Extended Bose–Hubbard model on the simple cubic lattice at filling 1/2

Each site of the infinite simple cubic lattice holds any number of bosons, n = b†b. A site has 6 neighbours.
H = −Σ_⟨ij⟩ K_ij + (3/2) Σ_⟨ij⟩ n_i n_j + Σ u_i, with K_ij = b_i†b_j + h.c. and u = 8n(n − 1).
Bound e, the lowest energy per site at mean density ⟨n⟩ = 1/2.

Bounds and percentage ranges are rounded outwards (lower ends down, upper ends up). Gaps and other percentages come from the printed numbers.

Anderson's bound writes H as a sum of overlapping cluster Hamiltonians h, each at least its lowest level. Single bonds need no chemical potential here. Each h conserves N = Σ n, so small N can be diagonalized (levels at or near the minimum are rounded down, to certified floors). For the tail of large N, h is bounded by a sum of one-site floors, since ±K_ij ≤ n_i + n_j, and n_i n_j ≥ 0.
A bond has h = −K₁₂ + (3/2)n₁n₂ + (1/6)(u₁ + u₂). On |1, 1⟩, |2, 0⟩ (symmetrized) it is [3/2, −2; −2, 8/3]. For N = 0…2 the lowest levels are 0, −1.0001, 0. For whole n the floor is (4/3)n² − (7/3)n ≥ 2n − 10/3 on each end, so h ≥ 2N − 20/3, which is at least −0.6667 from N = 3 on. So e ≥ 3 × (−1.0001) ≥ −3.001.

For the star of bonds around a site, let h be 0.57u − 0.95n at the centre, plus the mean of 0.43u − 1.01n − 3K + 4.5n n_centre over its 6 neighbours. For N = 0…7 the lowest levels are 0, −1.845, −2.197, −2.3377, −2.3381, −2.221, −1.977, −1.472, and none is below −0.709 from there to N = 14. For whole n the floor is 4.56n² − 8.51n ≥ 1.6n − 5.55 on the centre and (43/75)n² − (149/120)n ≥ 1.6n − 3.39 on each of 6 tips, so h ≥ 1.6N − 25.89, which is at least −1.89 from N = 15 on. The stars add up to H with u replaced by u − 1.96n, so e ≥ 0.98 − 2.3381 ≥ −1.359.

Trial states bound e from above. The best Gutzwiller product of one-site states that was found has probabilities P(0), P(1), … ≈ 0.527, 0.447, 0.026, <0.001, … with |⟨b⟩| = 0.64. From its unrounded amplitudes, on-site energy 0.432, neighbours' interaction 1.125 and hopping −2.479 give e ≤ −0.922. Products of clusters of 2 sites, holding 1/6 of the bonds, give −0.952. Those of 4 sites, holding 1/3 of the bonds, give −0.983.

In the table, a cluster's bonds first have equal weights within a class, each with its share of its ends. Then each u, n, K_ij and n_i n_j gets its own weight. The chemical potential is optimized for every entry. Sectors up to the listed N are certified one by one, on symmetric states, which hold the lowest level by Perron–Frobenius. A double star is a bond and every bond that touches it. An asterisk means that the tail's floor is reached, so a higher N could do better. Gaps from the reweighted bounds to −0.983 are relative to T = 2.47, the size of the hopping energy in the cluster product.
clusters | sites | N ≤ | states in the largest sector | e ≥ (equal) | e ≥ (reweighted) | gap | seconds
bonds | 2 | 24 | 13 | −3.001 | −3.001 | 82% | 0.05
4-rings | 4 | 6 | 16 | −1.946 | −1.946 | 39% | 0.03
two 4-rings on one bond | 6, 6 | 18 | 8536 | −1.699 | −1.598 | 25% | 6
stars | 7 | 15 | 498 | −1.371 | −1.358 | 15% | 0.7
double stars | 12 | 20 | 75098 | −1.484* | −1.330* | 14% | 28

For the double stars, leaving the weights of n, of u or of the bonds unoptimized gives −1.334, −1.420 or −1.361. With all weights free, also making equivalent sites agree on every P(n) up to n = 4 gives −1.327. Thus −1.327 ≤ e ≤ −0.983, and the Gutzwiller bound is too high by 2.4% to 17% of T.

With the hopping scaled by s, using reweighted stars:
s | e ≥ | Gutzwiller e ≤ | its largest |⟨b⟩|
1/4 | −0.051 | 0.001 | 0
1/2 | −0.207 | 0.001 | 0
3/4 | −0.716 | −0.321 | 0.62
5/4 | −2.028 | −1.557 | 0.66
3/2 | −2.715 | −2.216 | 0.67
2 | −4.124 | −3.583 | 0.68
As e is concave in s, the true hopping energy at s = 1 is at least (−4.124 + 0.983)/1 = −3.141 and at most (−0.983 + 0.207)/0.5 = −1.552.